Borromean windows of AABC and its parts, in Yukawa wells

Particles move in the three-dimensional continuum at zero total momentum, with H = Σkᵢpᵢ² + gΣxᵢⱼ v(rᵢⱼ), p = −i∇ and v(r) = −exp(−r)/r. Here k = ħ²/2m is 1/10 for A, 1/2 for B and 1 for C, and x is 0.27 for AA, 1 for AB, 1.6 for AC and 0 for BC. Like particles are bosons. For AAB, AAC, ABC and AABC, numbered as written, bound the critical g above which H has negative spectrum. Which can be bound while none of their parts is?

Bounds are rounded outwards (lower ones down, upper ones up), which can only narrow a proved window. The table's ratios come from the printed bounds, and are also rounded outwards.

Counting nodes at zero energy shows that p² + gv first binds at g₀ ∈ [1.6798, 1.6799]. So a pair binds at g₀(kᵢ + kⱼ)/x, which is in [1.244, 1.245] for AA, [1.007, 1.008] for AB and [1.154, 1.155] for AC.
If the kinetic energy T is at least Σaᵢⱼpᵢⱼ², with each pᵢⱼ conjugate to rᵢⱼ, then H ≥ 0 for g ≤ g₀ min(a/x). The naive shares (kᵢ + kⱼ)/(number of bodies − 1) drop each pair's overall motion, and Hall and Post's (kᵢ + kⱼ)(mᵢ + mⱼ)/Σm do not. Better still, take a simplex with squared edges Dᵢⱼ, put (Dⱼₗ − Dᵢₗ)/2Dᵢⱼ of each spectator's pₗ into pᵢⱼ, match T whenever pᵢ = −pⱼ and the rest vanish, and tune D until a is nearly proportional to x or, where that would collapse the simplex, until one D is 30 times another. Shares and their equations are exact rationals, used unrounded, and decimals of a/x are rounded down. In the other direction, a trial state has negative energy above g = ⟨T⟩/⟨−Σxv⟩.

AAB. For AA and AB, the naive a/x = (10/27, 3/10) gives 0.503, and Hall and Post's (0.6734, 0.3272) gives 0.549. Edges D₁₂ = 17 and D₁₃ = 25 give p₁₂ = (p₁ − p₂)/2 and p₁₃ = (p₁ − p₃)/2 + (4/25)p₂. Matching needs
a₁₂ + 0.2312 a₁₃ = 0.2
(1/4) a₁₂ + 1.4356 a₁₃ = 0.6
so T ≈ 0.1077 p₁₂² + 0.3992 (p₁₃² + p₂₃²). Now a/x ≥ (0.3989, 0.3991), and nothing binds up to 0.670. A Gaussian with ⟨r²⟩ ≈ (2.99, 4.29) has ⟨T⟩ ≤ 0.5004 and ⟨Σxv⟩ ≤ −0.4617, so its energy is negative from g = 1.084.

AAC. For AA and AC, the naive a/x = (10/27, 11/32) gives 0.577, and Hall and Post's (0.7054, 0.3601) gives 0.604. Edges D₁₂ = 40 and D₁₃ = 81 give p₁₂ = (p₁ − p₂)/2 and p₁₃ = (p₁ − p₃)/2 + (41/162)p₂. Matching needs
a₁₂ + 0.1219 a₁₃ ≈ 0.2
(1/4) a₁₂ + 1.5671 a₁₃ ≈ 1.1
so T ≈ 0.1167 p₁₂² + 0.6833 (p₁₃² + p₂₃²). Now a/x ≥ (0.4321, 0.4270), and nothing binds up to 0.717. A Gaussian with ⟨r²⟩ ≈ (2.32, 4.40) has ⟨T⟩ ≤ 0.8125 and ⟨Σxv⟩ ≤ −0.6977, so its energy is negative from g = 1.165.

ABC. For AB and AC, the naive a/x = (3/10, 11/32) gives 0.503, and Hall and Post's (0.5538, 0.5817) gives 0.930. Edges D₁₂ = 19, D₁₃ = 557 and D₂₃ = 570 give p₁₂ = (p₁ − p₂)/2 + (13/38)p₃, p₁₃ = (p₁ − p₃)/2 + (551/1114)p₂ and p₂₃ = (p₂ − p₃)/2 + (269/570)p₁. Matching needs
a₁₂ + (2.9×10⁻⁵) a₁₃ + 0.00079 a₂₃ ≈ 0.6
0.0249 a₁₂ + a₁₃ + 0.9446 a₂₃ ≈ 1.1
0.7091 a₁₂ + 0.9893 a₁₃ + a₂₃ ≈ 1.5
so T ≈ 0.6000 p₁₂² + 1.068 p₁₃² + 0.01773 p₂₃². Now a/x ≥ (0.5999, 0.6676), and nothing binds up to 1.007.

AABC. For AA, AB and AC, the naive a/x = (0.2469, 1/5, 11/48) gives 0.335, and Hall and Post's (0.6441, 0.3130, 0.3288) gives 0.525. Edges D₁₂ = 53, D₁₃ = 87, D₁₄ = 180 and D₃₄ = 233 give p₁₂ = (p₁ − p₂)/2, p₁₃ = (p₁ − p₃)/2 + (17/87)p₂ + (53/174)p₄, p₁₄ = (p₁ − p₄)/2 + (127/360)p₂ + (73/180)p₃ and p₃₄ = (p₃ − p₄)/2 + (93/466)(p₁ + p₂). Matching needs
a₁₂ + 0.1856 a₁₃ + 0.0433 a₁₄ ≈ 0.2
(1/4) a₁₂ + 1.4836 a₁₃ + 0.0117 a₁₄ + 0.0903 a₃₄ ≈ 0.6
(1/4) a₁₂ + 0.0501 a₁₃ + 1.7272 a₁₄ + 0.4894 a₃₄ ≈ 1.1
1.2948 a₁₃ + 1.6401 a₁₄ + a₃₄ ≈ 1.5
so T ≈ 0.1027 p₁₂² + 0.3819 (p₁₃² + p₂₃²) + 0.6090 (p₁₄² + p₂₄²) + 0.006735 p₃₄². Now a/x ≥ (0.3805, 0.3818, 0.3806), and nothing binds up to 0.639. A Gaussian with ⟨r²⟩ ≈ (2.04, 3.50, 5.33, 7.56) has ⟨T⟩ ≤ 1.125 and ⟨Σxv⟩ ≤ −1.075, so its energy is negative from g = 1.047.

Sums of correlated Gaussians (their number and time in brackets) give upper bounds. A cluster also has negative spectrum once any part of it does, which gives the better upper bound 1.008 for ABC (from AB). The last column is the critical g relative to the g at which one of the cluster's pairs first binds, so it is at most 1.
cluster | critical g ≥ | ≤, small basis | ≤, large basis | ratio
AAB | 0.670 | 0.827 (8, 0.2 s) | 0.818 (32, 1.6 s) | [0.664, 0.813]
AAC | 0.717 | 0.887 (8, 0.2 s) | 0.877 (32, 1.9 s) | [0.620, 0.760]
ABC | 1.007 | 1.038 (8, 0.2 s) | 1.014 (32, 1.2 s) | [0.999, 1.000]
AABC | 0.639 | 0.815 (10, 0.3 s) | 0.795 (48, 7.4 s) | [0.633, 0.790]
AAB is bound with no bound part for 0.818 < g ≤ 1.007. AAC is bound with no bound part for 0.877 < g ≤ 1.154. For ABC no window below the pair's 1.007 is proved. AABC has negative spectrum before any pair does, but AAB is only excluded up to 0.670, so which of them binds first is undecided.